Bose–Bose mixture on the sawtooth chain at filling 3/4 + 1/4

Each site of the infinite sawtooth chain (a base chain of A sites, with a tip B joined to both ends of each base bond) holds any number of bosons a and b, with n = n_a + n_b. An A site (1/2 of all) has 2 tip bonds and 2 base bonds, and a B site has 2 tip bonds.
H = −Σ_tip K_ij − ½ Σ_base K_ij + Σ u_i, with K_ij = a_i†a_j + ¼b_i†b_j + h.c. and u = 8n_a(n_a − 1) + 8n_b(n_b − 1) + 8n_a n_b.
Bound e, the lowest energy per site at mean density ⟨n_a⟩ = 3/4 and ⟨n_b⟩ = 1/4.

Bounds and percentage ranges are rounded outwards (lower ends down, upper ends up). Gaps and other percentages come from the printed numbers.

Anderson's bound writes H as a sum of overlapping cluster Hamiltonians h, each at least its lowest level. A chemical potential handles the density: replacing u by v = u − 3.67n_a − 4.01n_b shifts e by −3.755. Each h conserves N = Σ n, so small N can be diagonalized (levels at or near the minimum are rounded down, to certified floors). For the tail of large N, h is bounded by a sum of one-site floors, since K_ij ≤ κ_i + κ_j with κ = n_a + ¼n_b, and minimizing over the composition gives u ≥ 6n² − 8n. Of the coefficients of n_a and n_b, the lower is used for n.
A tip bond, from A to B, has h = −K₁₂ + (1/3)v₁ + ½v₂. On |0, ab⟩, |b, a⟩, |a, b⟩, |ab, 0⟩ it is [0.16, −1/4, −1, 0; −1/4, −1903/600, 0, −1; −1, 0, −1937/600, −1/4; 0, −1, −1/4, 8/75]. For N = 0…3 the lowest levels, with their (N_a, N_b), are 0, −2.575 (1, 0), −3.6191 (1, 1), −2.646 (1, 2). For whole n the floor is 2n² − 4.89n ≥ 3n − 7.78 on A and 3n² − 6.835n ≥ 3n − 7.67 on B, so h ≥ 3N − 15.45, which is at least −3.45 from N = 4 on.
A base bond has h = −½K₁₂ + (1/6)(v₁ + v₂). On |a, a⟩, |a², 0⟩ (symmetrized) it is [−367/300, −1; −1, 433/300]. For N = 0…4 the lowest levels, with their (N_a, N_b), are 0, −1.112 (1, 0), −1.5567 (2, 0), −1.143 (1, 2), −0.251 (2, 2). For whole n the floor is n² − 2.445n ≥ 3n − 7.335 on each end, so h ≥ 3N − 14.67, which is at least 0.33 from N = 5 on.
So e ≥ 3.755 − 3.6191 + 1/2 × (−1.5567) ≥ −0.643.

For the star of bonds around an A site, let h be 0.85u − 3.86n_a − 3.96n_b at the centre, plus the mean of 0.5u − 1.77n_a − 1.96n_b − 1.38K over its 2 tip neighbours, plus the mean of 0.07u + 0.01n_a − 0.06n_b − 0.5K over its 2 base neighbours. For N = 0…8 the lowest levels, with their (N_a, N_b), are 0, −4.179 (1, 0), −5.35 (2, 0), −6.145 (2, 1), −6.211 (3, 1), −6.2129 (3, 2), −5.998 (3, 3), −5.717 (4, 3), −5.094 (4, 4), and none is below −4.332 from there to N = 13. For whole n the floor is 5.1n² − 12.54n ≥ 1.4n − 8.84 on the centre, 1.5n² − 3.575n ≥ 1.4n − 3.95 on each of 2 tips and 0.21n² − 0.525n ≥ 1.4n − 4.375 on each of 2 tips, so h ≥ 1.4N − 25.49, which is at least −5.89 from N = 14 on.
For the star of bonds around a B site, let h be 0.5u − 2.28n_a − 2.32n_b at the centre, plus the mean of 0.08u − 0.2n_a − 0.26n_b − 0.62K over its 2 tip neighbours. For N = 0…8 the lowest levels, with their (N_a, N_b), are 0, −2.365 (1, 0), −2.588 (2, 0), −2.6942 (3, 0), −2.556 (2, 2), −2.324 (3, 2), −1.715 (3, 3), −0.904 (4, 3), 0.138 (4, 4). For whole n the floor is 3n² − 6.9n ≥ 1.2n − 5.1 on the centre and 0.24n² − 0.73n ≥ 1.2n − 3.88 on each of 2 tips, so h ≥ 1.2N − 12.86, which is at least −2.06 from N = 9 on.
The stars add up to H with u replaced by u − 4.05n_a − 4.28n_b, so e ≥ 4.1075 + 1/2 × (−6.2129) + 1/2 × (−2.6942) ≥ −0.347.

Trial states bound e from above. The best Gutzwiller product of one-site states that was found has probabilities P(0), P(1), … ≈ 0.012, 0.976, 0.012, <0.001, … with |⟨a⟩| = 0.21 and |⟨b⟩| = 0.14 on A, and 0.007, 0.985, 0.008, <0.001, … with |⟨a⟩| = 0.17 and |⟨b⟩| = 0.11 on B. From its unrounded amplitudes, on-site energy 0.1003 and hopping −0.1022 give e ≤ −0.001. Products of clusters of 2 sites, holding 1/2 of the tip bonds, give −0.109. Matrix-product states of bond dimension 2, 4, 8 and 12 give −0.145, −0.275, −0.279 and −0.279.

In the table, a cluster's bonds first have equal weights within a class, each with its share of its ends. Then each u, n_a, n_b and bond gets its own weight. The chemical potential is optimized for every entry. Sectors up to the listed N (lower for a row's smaller clusters) are certified one by one, on symmetric states, which hold the lowest level by Perron–Frobenius. An asterisk means that the tail's floor is reached, so a higher N could do better. Gaps from the reweighted bounds to −0.279 are relative to T = 0.591, the size of the hopping energy in the matrix-product state.
clusters | sites | N ≤ | states in the largest sector | e ≥ (equal) | e ≥ (reweighted) | gap | seconds
bonds | 2, 2 | 18 | 100 | −0.642 | −0.634 | 60% | 2
pairs of adjacent bonds of one class | 3, 3, 3 | 8 | 117 | −0.474 | −0.438 | 27% | 1
triangles | 3 | 8 | 117 | −0.424 | −0.424 | 25% | 0.3
stars | 5, 3 | 13 | 19100 | −0.383 | −0.344* | 11% | 28

For the stars, leaving the weights of n, of u or of the bonds unoptimized gives −0.369, −0.380 or −0.349. With all weights free, also making equivalent sites agree on every P(n) up to n = 4 gives −0.340. Thus −0.340 ≤ e ≤ −0.279, and the Gutzwiller bound is too high by 47% to 58% of T.

With the hopping scaled by s, using reweighted triangles:
s | e ≥ | Gutzwiller e ≤
1/4 | −0.024 | 0.000
1/2 | −0.100 | 0.000
3/4 | −0.233 | 0.000
5/4 | −0.670 | −0.095
3/2 | −0.962 | −0.288
2 | −1.654 | −0.848
As e is concave in s, the true hopping energy at s = 1 is at least (−0.962 + 0.279)/0.5 = −1.366 and at most (−0.279 + 0.1)/0.5 = −0.358.